Bounds from concavity in the ionic Hubbard model on a two-dimensional net with pentagons, 7-rings and three sites per cell at n = 8/9

Spin-½ electrons move on an infinite two-dimensional lattice with sites A, B and C in each cell. Each cell's bonds, with the far end's cell offset in brackets, are of five types:
  α: A–C
  β: B–C
  γ: C–B(0,1)
  δ: A–C(1,1)
  ζ: B–A(1,1)
Coordination numbers are 3 for A and B, and 4 for C.

  H = −Σ_bonds t T_ij + Σ_sites [U d_i + ε n_i],

with T_ij = Σ_σ (c†_iσ c_jσ + h.c.), n_i = n_i↑ + n_i↓ and d_i = n_i↑ n_i↓. Here t = 1 and U = 4; ε = −1 on A; ε = 1 on B and C. There are n = 8/9 electrons per site, or 8/3 per cell, and e is the ground-state energy per site. Let x = 1 be the size of ε. What do energy bounds at other values of x prove about w = ⟨∂H/∂x⟩ per site, in any ground state at x = 1?

Bounds on e and w are rounded outwards (lower ones down, upper ones up). Gaps come from the printed numbers.

Here w = −(1/3)⟨n_i on A⟩ + (1/3)⟨n_i on B⟩ + (1/3)⟨n_i on C⟩, averaged over equivalent terms. The ground state at x = 1 is a trial state at any other x, so e(x) ≤ e(1) + (x − 1)w. A lower bound at a larger x therefore limits w from below, and one at a smaller x from above.

Lower bounds come from Anderson's argument. In a symmetry-averaged state equivalent terms have equal means, so one cell of H − μ Σ n_i has the same mean as any cluster operator h with the same total coefficient for each type of term. That mean is at least the lowest level of h over all particle numbers, or the sum of these if several clusters share h. The coefficients are optimized on the sites B00 A11 C11 C22 (I) and C00 B01 C01 A12 (II), and then on A00 B00 A11 B11 C11 B12 C22, there with T_ij and S_i·S_j allowed on further pairs (S_i the spin at i), in 3 s a point. Sites are named by position, so B10 is site B of cell (1,0). Upper bounds are from mean-field states or strips in matrix-product states of bond dimension up to 64. The gap between the two is given relative to the energy that the upper bound gains over uncorrelated sites, filled at random so as to minimize just the on-site terms.

At x = 1, with sites numbered from 1 as listed, the coefficients on four sites, at μ = 1.81, round to
  h on I = −T_23 − T_24 − 0.51 T_12 + 3.97 d_2 + 0.76 d_3 + 0.76 d_4 − 2.8 n_2 − 0.12 n_3 − 0.12 n_4.
  h on II = −T_23 − T_12 − 0.49 T_24 + 0.03 d_4 + 4 d_2 + 1.24 d_1 + 1.24 d_3 − 0.01 n_4 − 0.81 n_2 − 0.29 n_1 − 0.28 n_3.
With 0, 1, 2, … electrons the lowest levels are about 0.00, −3.47, −5.090, −5.091, −5.092, −5.049, −4.60, −3.00, −0.59 on I; 0.00, −2.06, −3.276, −3.295, −3.292, −3.20, −2.45, −0.19, 3.73 on II. The proved minima give e ≥ [−5.0922 − 3.2952 + 1.81 × 8/3]/3 ≥ −1.187. A separate certificate, not shown, has less rounded coefficients, and its own minima over all particle numbers give −1.186.

At x = 2, the coefficients on four sites, at μ = 2, round to
  h on I = −T_23 − T_24 − 0.52 T_12 + 4.01 d_2 + 0.7 d_3 + 0.7 d_4 − 3.96 n_2 − 0.09 n_3 − 0.09 n_4.
  h on II = −T_23 − T_12 − 0.48 T_24 − 0.01 d_4 + 4 d_2 + 1.3 d_1 + 1.3 d_3 − 0.04 n_4 + 0.09 n_1 + 0.09 n_3.
The levels are about 0.00, −4.48, −6.489, −6.493, −6.492, −6.458, −6.07, −4.70, −2.87 on I; 0.00, −1.46, −2.254, −2.254, −2.256, −1.77, −0.57, 2.21, 6.87 on II. The proved minima give e ≥ [−6.4928 − 2.2564 + 2 × 8/3]/3 ≥ −1.139. A separate certificate with less rounded coefficients gives −1.138.

The table's other lower bounds, including all those on 7 sites, come from separate certificates that are not shown. Unless stated otherwise, what follows uses the better lower bound in each row.
x | lower bound, 4 sites | lower bound, 7 sites | upper bound | uncorrelated sites | gap
0 | −1.408 | −1.267 | – | – | –
0.25 | −1.334 | −1.196 | – | – | –
0.5 | −1.273 | −1.137 | −0.685 | 0.111 | 57%
0.75 | −1.223 | −1.090 | – | – | –
1 | −1.186 | −1.055 | −0.607 | 0.222 | 54%
1.5 | −1.148 | −1.021 | – | – | –
2 | −1.138 | −1.016 | −0.624 | 0.444 | 37%
3 | −1.198 | −1.102 | – | – | –
4 | −1.390 | −1.326 | – | – | –

The chords from x = 1 are:
  to 0: w ≤ (−0.607 + 1.267) ≤ 0.660
  to 0.25: w ≤ (−0.607 + 1.196)/0.75 ≤ 0.786
  to 0.5: w ≤ (−0.607 + 1.137)/0.5 ≤ 1.060
  to 0.75: w ≤ (−0.607 + 1.090)/0.25 ≤ 1.932
  to 1.5: w ≥ (−1.021 + 0.607)/0.5 ≥ −0.828
  to 2: w ≥ (−1.016 + 0.607) ≥ −0.409
  to 3: w ≥ (−1.102 + 0.607)/2 ≥ −0.248
  to 4: w ≥ (−1.326 + 0.607)/3 ≥ −0.240
So −0.240 ≤ w ≤ 0.660, from x = 4 and 0. The trial state has 0.108 (uncertified). With four sites the range is −0.261 to 0.801. The short chord to 1.5 is not the best, and over so small a step the gap 0.448 amounts to 0.90 in w.

At x = 0.5 the best chords go to 3 and 0: w ≥ (−1.102 + 0.685)/2.5 ≥ −0.167 and w ≤ (−0.685 + 1.267)/0.5 ≤ 1.164, against 0.197 in the trial state.
At x = 2 the best chords go to 4 and 0: w ≥ (−1.326 + 0.624)/2 ≥ −0.351 and w ≤ (−0.624 + 1.267)/2 ≤ 0.322, against −0.127 in the trial state.
These two ranges overlap, so they do not prove that w changes at all. Concavity also fills in the table: e(1.25) is at least the average of −1.055 and −1.021, so at least −1.038, and at most −0.607 + 0.25 × (0.660) ≤ −0.442.